Enclosing the natural occupation numbers of thioacetone

Thioacetone, C₃H₆S, has the SMILES CC(C)=S, whose order numbers its heavy atoms. The conformer taken has these (x, y, z) in Å and their images under x → −x and y → −y: C1 (0, −1.27, 0.19), C2 (0, 0, −0.63), S4 (0, 0, −2.23), H on C1 (0, −2.16, −0.44), H on C1 (0.88, −1.29, 0.85). Ĥ is the Coulomb Hamiltonian of 10 electrons (30 more are frozen) in 8 orbitals: 1a₂² 5b₂² 10a₁² 3b₁² 6b₂² of Hartree–Fock (RHF) in cc-pVDZ, and the span of their 3 most occupied MP2 natural virtuals. Its rounded integrals define a finite-basis problem, not the continuum one. Energies are in mEh, with totals counted from E(RHF) = −514.621 Eh. The Fock levels are 1a₂ −554 (47% on H), 5b₂ −524 (34% on H), 10a₁ −494 (46% on S4), 3b₁ −384 (63% on S4), 6b₂ −329 (90% on S4), 4b₁ 157 (58% on C2), 11a₁ 472 (58% on S4) and 7b₂ 616. Percentages are uncertified weights of orbitals on atoms (all H together) and, below, of vectors in excitations i → a of the RHF determinant (only the largest are listed).

ψ is the lowest of 318 ¹A₁ states (in C₂v), and n₁ ≥ … ≥ n₈ are the eigenvalues of its spin-summed one-electron density matrix. Given sharp floors L under its energy and β under the next level, bound them from the energies E and occupations of trial states φ: configuration interaction truncated by excitation rank. Bounds are rounded outwards. Widths are taken from the printed bounds; other table entries, intermediate steps and diagnostics use unrounded values.

As an exception, sums of occupations come from their rounded bounds. The margin (±) from Weyl's inequality is rounded up.

The second ¹A₁ level (89% 3b₁ → 4b₁), rounded down, is β = 291. A verified Cholesky factorization of Ĥ − β plus a rank-one term proves that only ψ lies below it (this step needs the whole matrix, and is not timed below). A converged Temple bound gives L ≈ −45.9313. By Eckart, the angle between φ and ψ has sin²θ ≤ (E − L)/(β − L). Half of any orbital's occupation is a probability, sin²α, and no measurement separates two states by more than their angle, so α moves by at most θ. By min–max this holds for each n_k.

CISD lies 1.4875 above L, so θ ≤ arcsin √(1.4875/336.931) ≈ 0.06650. Its n₆ = 0.0500 has α = 0.1588, so ψ's lies between 2 sin²(0.1588 − θ) and 2 sin²(0.1588 + θ), in [0.016, 0.100]. Its n₅ = 1.9517 has α = 1.4147, so ψ's lies between 2 sin²(1.4147 − θ) and 2 sin²(1.4147 + θ), in [1.902, 1.984]. Weyl's inequality with the trace distance gives only n₆ = 0.0500 ± 0.133, which does not even prove it positive. The last column divides by the uncertified true n₆ = 0.0543.
φ | dimension | ms to find φ | E − L | θ ≤ | true θ (uncertified) | n₅ of φ | of ψ | n₆ of φ | of ψ | width/n₆
RHF | 1 | <0.1 | 45.9 | 0.379 | 0.21 | 2 | [1.727, 2] | 0 | [0, 0.273] | 5.0
CISD | 41 | 0.5 | 1.49 | 0.0665 | 0.027 | 1.9517 | [1.902, 1.984] | 0.0500 | [0.016, 0.100] | 1.5
CISDT | 124 | 1 | 1.42 | 0.0651 | 0.026 | 1.9516 | [1.903, 1.984] | 0.0502 | [0.017, 0.099] | 1.5
CISDTQ | 244 | 5 | 0.0102 | 0.00551 | 0.0018 | 1.9475 | [1.9439, 1.9510] | 0.0543 | [0.0507, 0.0580] | 0.13
CISDTQ5 | 301 | 7 | 0.00828 | 0.00496 | 0.0016 | 1.9475 | [1.9442, 1.9507] | 0.0543 | [0.0511, 0.0576] | 0.12

With CISDTQ5's θ ≤ 0.00496:
occupation | φ's natural orbital | in φ | α | in ψ
n₁ | 100% 1a₂ | 2.0000 | 1.5659 | [1.99980, 2]
n₂ | 100% 5b₂ | 1.9999 | 1.5634 | [1.99969, 1.99999]
n₃ | 100% 6b₂ | 1.9862 | 1.4877 | [1.9845, 1.9879]
n₄ | 100% 10a₁ | 1.9831 | 1.4788 | [1.9812, 1.9849]
n₅ | 100% 3b₁ | 1.9475 | 1.4081 | [1.9442, 1.9507]
n₆ | 100% 4b₁ | 0.0543 | 0.1655 | [0.0511, 0.0576]
n₇ | 100% 11a₁ | 0.0170 | 0.0924 | [0.0152, 0.0189]
n₈ | 100% 7b₂ | 0.0120 | 0.0776 | [0.0105, 0.0136]

The weak occupations, from n₆ on, add up to [0.076, 0.091], while 10 less the others gives [0.076, 0.091]. Between 0.02 and 1.98, a common rule for choosing active orbitals, lie n₅ to n₆, and provably no others. Lowering L by 0.1 would widen n₆ to [0.043, 0.067], by 1 to [0.024, 0.096] and by 10 to [0, 0.218].

Varying C2–S4 (moving its two sides rigidly), with new orbitals, CISDTQ5 gives:
C2–S4 | E − L | β − L | θ ≤ | n₅ of φ | of ψ | n₆ of φ | of ψ
1.40 Å | 0.00282 | 409 | 0.00263 | 1.9681 (3b₁) | [1.9667, 1.9694] | 0.0337 (4b₁) | [0.0324, 0.0352]
1.60 Å | 0.00828 | 337 | 0.00496 | 1.9475 (3b₁) | [1.9442, 1.9507] | 0.0543 (4b₁) | [0.0511, 0.0576]
1.90 Å | 0.0183 | 245 | 0.00866 | 1.9252 (3b₁) | [1.918, 1.932] | 0.0765 (4b₁) | [0.070, 0.084]
2.20 Å | 0.0154 | 226 | 0.00824 | 1.9428 (10a₁) | [1.937, 1.949] | 0.0585 (11a₁) | [0.053, 0.065]

So n₆ is higher at 1.90 Å than at any other value shown.